Pairing of 6 active electrons in shells of a cubic grain: quasi-spin bounds

Above twelve frozen levels, the model keeps six levels at ε = 0, 1, 3, 4, 7, 8 (in model units), with room for Ω = 6, 4, 6, 6, 6, 3 time-reversed pairs. All 6 electrons are paired (seniority 0). With p_j pairs in level j, and S₊ = Σ S_j₊ creating a pair in any state,
H = 2 p₂ + 6 p₃ + 8 p₄ + 14 p₅ + 16 p₆ − G S₊S₋, G = 0.4.
Bound the lowest energy E in this sector.

Bounds are rounded outwards (lower ones down, upper ones up), and the terms that go into them to the safe side. Gaps come from the printed numbers, unless stated otherwise.

The levels are quasi-spins 3, 2, 3, 3, 3, 3/2, with S_j₊S_j₋ = p_j(Ω_j − p_j + 1). The Fermi sea p = (3, 0, 0, 0, 0, 0) gives E ≤ 0 − 0.4·(3·4) = −4.8. The total quasi-spin is ≤ 31/2, so its Casimir gives S₊S₋ ≤ 3·29 = 87 and E ≥ 0 − 0.4·87 = −34.8. The state φ that attains 87 fills each level to 3/31, and has energy (3/31)·224 − 34.8 ≤ −13.12.

Schur complement. The state φ draws 3 of 31 places without replacement, so its energy variance is (3·28/30)·[2560/31 − (224/31)²] ≤ 85.032. Orthogonal to φ the quasi-spin is ≤ 29/2, so S₊S₋ ≤ 2·28 and H ≥ 0 − 0.4·56 = −22.4. With φ's energy rounded down, the lower root of (−13.123 − E)(−22.4 − E) = 85.032 gives E ≥ −28.09.

Cooper pairs as bosons. Since p_j ≥ S_j₊S_j₋/Ω_j, Cauchy–Schwarz shows that each pair has at least the energy z, for any z < 0 with G Σ Ω_j/(2ε_j − z) ≤ 1. At z = −7.325 that sum is 0.4·(6/7.325 + 4/9.325 + 6/13.325 + 6/15.325 + 6/21.325 + 3/23.325) < 1, so E ≥ 3·(−7.325) ≥ −21.98.

Cauchy–Schwarz. With weights w = 0.268, 0.194, 0.196, 0.169, 0.119, 0.054 of sum 1, S₊S₋ ≤ Σ S_j₊S_j₋/w_j, so H ≥ Σ f_j(p_j) with convex f_j:
f₁ = −(0.4/0.268) p(7 − p), increments −8.96, −5.97, −2.99, 0, 2.99, 5.97
f₂ = 2 p − (0.4/0.194) p(5 − p), increments −6.25, −2.12, 2.00, 6.12
f₃ = 6 p − (0.4/0.196) p(7 − p), increments −6.24, −2.16, 1.92, 6.00, 10.08, 14.16
f₄ = 8 p − (0.4/0.169) p(7 − p), increments −6.20, −1.47, 3.27, 8.00, 12.73, 17.47
f₅ = 14 p − (0.4/0.119) p(7 − p), increments −6.17, 0.55, 7.28, 14.00, 20.72, 27.45
f₆ = 16 p − (0.4/0.054) p(4 − p), increments −6.22, 8.59, 23.41
The 3 smallest increments end at −6.24 (next: −6.22) and give p = (1, 1, 1, 0, 0, 0), so E ≥ −8.956 − 6.248 − 6.245 + 0 + 0 + 0 ≥ −21.45.

Barta. No off-diagonal element of H is positive, so E is at least the least local energy Hψ/ψ of any ψ > 0. With the amplitude Π x_j^p_j on each placement of the 3 pairs, Hψ/ψ = Σ 2ε_j p_j − G[3 + (Σ p_j/x_j)(Σ (Ω_j − p_j) x_j)]. For x = 1, 0.7855, 0.5497, 0.478, 0.3435, 0.314, the five lowest of the 56 fillings p and the highest are
(0, 0, 0, 0, 0, 3): 48 − 0.4·(3 + 9.5542·17.3692) ≥ −19.580
(0, 3, 0, 0, 0, 0): 6 − 0.4·(3 + 3.81923·15.9547) ≥ −19.574
(0, 0, 3, 0, 0, 0): 18 − 0.4·(3 + 5.45753·16.6621) ≥ −19.574
(3, 0, 0, 0, 0, 0): 0 − 0.4·(3 + 3·15.3112) ≥ −19.574
(0, 0, 0, 3, 0, 0): 24 − 0.4·(3 + 6.2762·16.8772) ≥ −19.570
(2, 0, 0, 0, 0, 1): 16 − 0.4·(3 + 5.1848·15.9972) ≥ −18.377
So E ≥ −19.580.

The projected BCS state (S₁₊ + 0.79 S₂₊ + 0.55 S₃₊ + 0.48 S₄₊ + 0.34 S₅₊ + 0.31 S₆₊)³|0⟩/3! has a squared norm of about 288, the t³ coefficient of (1 + t)⁶ (1 + 0.6241 t)⁴ (1 + 0.3025 t)⁶ (1 + 0.2304 t)⁶ (1 + 0.1156 t)⁶ (1 + 0.0961 t)³. It has ⟨p⟩ ≈ 1.34, 0.595, 0.456, 0.352, 0.180, 0.0750 and, from unrounded values, Σ 2ε_j⟨p_j⟩ ≤ 10.45763 and ⟨S₊S₋⟩ ≥ 74.21217, so E ≤ 10.45763 − 0.4·74.21217 ≤ −19.2272. Barta's least and greatest local energies Hψ/ψ for a converged ψ > 0 (56 components, 20 ms) give −19.2300 ≤ E ≤ −19.2299, with ⟨p⟩ ≈ 1.35, 0.600, 0.457, 0.346, 0.176, 0.0731. That upper bound is a gain of 14.4299 on the sea, of which this projected state misses 0.019%.

The column G = 0.4 gives the gap from each lower bound above to −19.2299, as a share of that gain. The other two use their own gains, and retuned, unrounded bounds.
method | G = 0.1 | G = 0.4 | G = 1.6 | time
Casimir | 883% | 108% | 20% | <1 ms
Schur | 974% | 61% | 1.1% | <1 ms
bosons | 105% | 19% | 9.7% | 0.1 s
Cauchy–Schwarz | 4.2% | 15% | 9.7% | 60 ms
Barta | 26% | 2.4% | 0.11% | 40 ms